Band bottom of a centred rectangular array of dots and antidots with plane group c2mm

A particle in the infinite continuum has H = −∇²/(4π²) + V. The cell is spanned by perpendicular vectors of lengths 1 and 1.25, with the extra translation (1/2, 1/2). With centres in fractional coordinates, V = −1 in discs of radius 0.09 centred at (0, 0.2) and (0, 0.8); V = 1 in discs of radius 0.06 centred at (1/4, 0) and (1/4, 1/2); and V = 0 elsewhere. Bound its least energy E₀.

Bounds are rounded outwards (lower ones down, upper ones up), and each term in a sum's upper bound is rounded up. Percentage widths come from the printed numbers.

The discs fill f = 4×π×0.09²/1.25 ≈ 0.08143 and 4×π×0.06²/1.25 ≈ 0.03619 of the cell. So ⟨V⟩ ≈ −0.04524, its variance is σ² ≈ 0.1156, and −1 ≤ E₀ ≤ −0.0452. Wave vectors are listed in the reciprocal basis, so exp(2πi G·r) is periodic for integers G = (h, j) with h + j even, and |G|² = h² + 0.64j². The ground state is periodic, and every wave but the constant has kinetic energy t = |G|² ≥ 1.64. Temple's bound is ⟨V⟩ − σ²/(1.64 − 1 − ⟨V⟩) ≥ −0.214. Capping all those t at 1.64 lowers H to 1.64 + V minus 1.64 times the projector on the constant. So E is a lower bound if 1.64 + V − E is positive, with harmonic mean at least 1.64. At E = −0.1482 that mean is 1/(0.08143/0.7882 + 0.03619/2.7882 + 0.88238/1.7882) ≈ 1.64005.

The Fourier coefficients are V(G) = Σ V f F S, where F = 2J₁(x)/x at x = 2π|G| × radius, and S is the mean of exp(−2πi G·r) over the centres. Let w sum |V(G)|² over a set of equivalent G, so that by Parseval the w total σ². Off the constant, H ≥ t − 1, so by the Schur complement any E below 0.64 with Σ w/(t − 1 − E) ≤ ⟨V⟩ − E is a lower bound. Try E = −0.0727, with F and w calculated from unrounded values:

G | count | t | x | F | S | w | w/(t − 0.9273) ≤
(1, 1) | 4 | 1.64 | 0.72, 0.48 | 0.936, 0.971 | 0.309, 0 | 0.00222 | 0.00312
(0, 2) | 2 | 2.56 | 0.90, 0.60 | 0.901, 0.955 | −0.809, 1 | 0.017647 | 0.01081
(2, 0) | 2 | 4 | 1.13, 0.75 | 0.848, 0.931 | 1, −1 | 0.02112 | 0.00688
(2, 2) | 4 | 6.56 | 1.45, 0.97 | 0.760, 0.888 | −0.809, −1 | 0.00128 | 0.00023
(1, 3) | 4 | 6.76 | 1.47, 0.98 | 0.753, 0.885 | −0.809, 0 | 0.009845 | 0.00169
(3, 1) | 4 | 9.64 | 1.76, 1.17 | 0.661, 0.838 | 0.309, 0 | 0.00111 | 0.00013
(0, 4) | 2 | 10.24 | 1.81, 1.21 | 0.643, 0.829 | 0.309, 1 | 0.000382 | 0.00005
(2, 4) | 4 | 14.24 | 2.13, 1.42 | 0.529, 0.767 | 0.309, −1 | 0.006754 | 0.00051

The remaining 0.05524, or 48% of σ², has t ≥ 14.76 and adds at most 0.00400. The total, 0.02742, is under ⟨V⟩ − E ≥ 0.02746, so E₀ ≥ −0.0727, which beats −0.1482.

Now keep all waves below t = Λ, and write [g] for a function's matrix in them. Schur's bound subtracts ([V²] − [V]²)/(Λ − 1 − E) from [V]. Capping the kinetic energy at Λ replaces [V] by [1/(Λ + V − E)]⁻¹ − Λ + E, since a positive g is at least [1/g]⁻¹. Either way, E is a lower bound if t plus that matrix has no eigenvalue below E.

waves | Λ | Ritz (upper) | Schur | capped | width/(⟨V⟩ − E₀) | time
1 | 1.64 | −0.04 | −0.19 | −0.15 | 583% | 5 ms
9 | 6.56 | −0.059 | −0.074 | −0.073 | 74% | 6 ms
23 | 14.2 | −0.0615 | −0.0667 | −0.0664 | 26% | 7 ms
67 | 36 | −0.06387 | −0.06464 | −0.06462 | 4.0% | 15 ms
199 | 102 | −0.06406 | −0.06423 | −0.06423 | 0.90% | 72 ms
593 | 306 | −0.064106 | −0.064136 | −0.064136 | 0.16% | 0.7 s

So −0.064136 ≤ E₀ ≤ −0.064106. The table's percentages take ⟨V⟩ − E₀ as 0.018866. From 67 waves on, the width falls about as Λ^−1.5. The Ritz state has kinetic energy 0.020, and 11% and 2.7% of its weight in the two sets of discs, which fill 8.1% and 3.6%.

Second-order perturbation theory has Σw/t ≈ 0.00135 + 0.00689 + 0.00528 + 0.00020 + 0.00146 + 0.00012 + 0.00004 + 0.00047, plus at most 0.00375. Its energy, in [−0.0648, −0.0610], isn't placed on either side of E₀ by these bounds.

At other strengths:

V scaled by | ⟨V⟩ | capped, one wave | E₀ from 199 waves
−1 | 0.0452 | −0.0378 | [0.02851, 0.02866]
0.25 | −0.0113 | −0.0160 | [−0.01244, −0.01242]
1 | −0.0452 | −0.1482 | [−0.06423, −0.06406]
4 | −0.1810 | −2.5659 | [−0.5681, −0.5642]